The transverse-field Ising model on a 16-site fragment of the kagome lattice, at Γ = 0.5

With Pauli matrices on 16 sites, H = C − Γ Σ Xᵢ and C = Σ J ZᵢZⱼ over 23 bonds:
J = 2 on 1–2, 5–10, 7–12, 9–13, 11–14
J = 1 on 1–3, 2–3, 2–4, 4–7, 6–7, 6–12, 7–8, 13–15, 13–16
J = −1 on 3–5, 4–8, 5–9, 8–9, 8–13, 9–10, 10–11, 10–14, 15–16
Bound the lowest energy E₀.

Bounds are rounded outwards (lower ones down, upper ones up), and the values g(b) are rounded down before they are summed. Errors come from the printed bounds.

C is least, −18, in 32 configurations, such as {1,3,4,5,6,8,11,12,13} down, which frustrates 1–3, 5–9, 6–12, 8–9, 10–11. So −18 − 16×0.5 = −26 ≤ E₀ ≤ −18. Give each site half of its bonds' energy, of size at most ½Σ|J|. Xᵢ anticommutes with that, so E₀ ≥ −3×√(0.5² + 1²) − 6×√(0.5² + 1.5²) − 3×√(0.5² + 2²) − 4×√(0.5² + 2.5²) ≥ −29.224. That ignores frustration. Sharing out only 0.25C, and bounding the rest by C's minimum, E₀ ≥ −0.75×18 − 3×√(0.5² + 0.25²) − 6×√(0.5² + 0.375²) − 3×√(0.5² + 0.5²) − 4×√(0.5² + 0.625²) ≥ −24.250.

No off-diagonal element is positive, so E₀ ≥ min Hψ/ψ over configurations, for any ψ > 0 (Barta). Take ψ = r^(C/2) with r = 0.622. If flipping site i raises C by 2bᵢ, then Hψ/ψ = Σ g(bᵢ) with g(b) = −b/2 − 0.5×0.622ᵇ, which is at least −2.547 at b = 5, −2.075 at 4, −1.621 at 3, −1.194 at 2, −0.811 at 1, −0.5 at 0, −0.304 at −1, −0.293 at −2, −0.578 at −3, −1.341 at −4, −2.871 at −5. The worst configuration at 8 of the 22 values of C:
C | configurations | down spins of the worst | Hψ/ψ
−18 | 32 | {1,3,4,5,6,8,11,12,13} | 2g(5) + g(4) + 3g(3) + 4g(2) + 5g(1) + g(0) ≥ −21.363
−16 | 144 | {1,3,4,5,6,8,12,13} | 3g(5) + g(4) + g(3) + 4g(2) + 4g(1) + g(0) + 2g(−1) ≥ −20.465
−14 | 464 | {1,3,4,6,8,11,12,13} | 2g(5) + g(4) + 3g(3) + 3g(2) + 3g(1) + g(0) + 2g(−1) + g(−2) ≥ −19.448
−4 | 7186 | {1,4,5,6,8,10,12,13} | 2g(5) + 2g(3) + 4g(2) + g(1) + g(0) + 2g(−1) + 2g(−3) + g(−4) + g(−5) ≥ −20.399
4 | 6226 | {1,3,4,5,6,8,10,12} | g(5) + g(4) + g(3) + 3g(1) + 4g(0) + g(−2) + 2g(−3) + 3g(−5) ≥ −20.738
6 | 5270 | {1,4,5,6,8,10,12} | g(5) + 2g(3) + g(2) + g(1) + 4g(0) + g(−1) + 2g(−3) + g(−4) + 3g(−5) ≥ −21.208
10 | 2174 | {2,5,7,8,10} | g(4) + g(3) + 3g(1) + 3g(0) + g(−1) + 2g(−3) + 2g(−4) + 3g(−5) ≥ −20.384
24 | 12 | {5,6,7,8,10,12} | 2g(0) + g(−1) + g(−2) + 6g(−3) + 3g(−4) + 3g(−5) ≥ −17.701
The other 14 values of C give at least −20.191, so Barta's bound is E₀ ≥ −21.363.

The eigenvector certifies −19.72854 ≤ E₀ ≤ −19.72853. It has mean X ≈ 0.36, and weight ≈ 0.65 on the 32 minima of C. Optimized Barta and Rayleigh bounds, with sizes counted after symmetry, and errors from that upper end relative to the 1.72853 that it gains below −18:
  log ψ ∝ C (1 parameter, 0.2 s): −21.351 (94%) and −19.291 (25%)
  a weight per bond (21 parameters, 1 s): −20.259 (31%) and −19.554 (10%)
  + ZᵢZⱼ at distance 2 (45 parameters, 12 s): −19.886 (9.1%) and −19.678 (2.9%)
  + all ZᵢZⱼ (93 parameters, 11 s): −19.848 (6.9%) and −19.697 (1.8%)
  + any function of each bᵢ (111 parameters, 46 s): −19.787 (3.4%) and −19.714 (0.84%)
Minimizing ⟨H⟩ subject only to ⟨O†O⟩ ≥ 0 needs no enumeration. It gives −20.787 (61%; 293 moments) with O spanned by 1 and single Paulis and −20.184 (26%; 718 moments, 0.4 s) with bond ZZ too.

The two simple lower bounds at other fields, each retuned, with wC shared out among the sites and the rest bounded by C's minimum:
Γ | w | anticommutation ≥ | r | Barta ≥ | E₀ ≤
0.25 | 0.1 | −21.14 | 0.535 | −19.37 | −18.55
1 | 0.45 | −30.49 | 0.7182 | −26.42 | −23.71
3 | 1 | −56.05 | 0.863 | −53.22 | −50.90
10 | 1 | −162.65 | 0.9523 | −161.83 | −160.92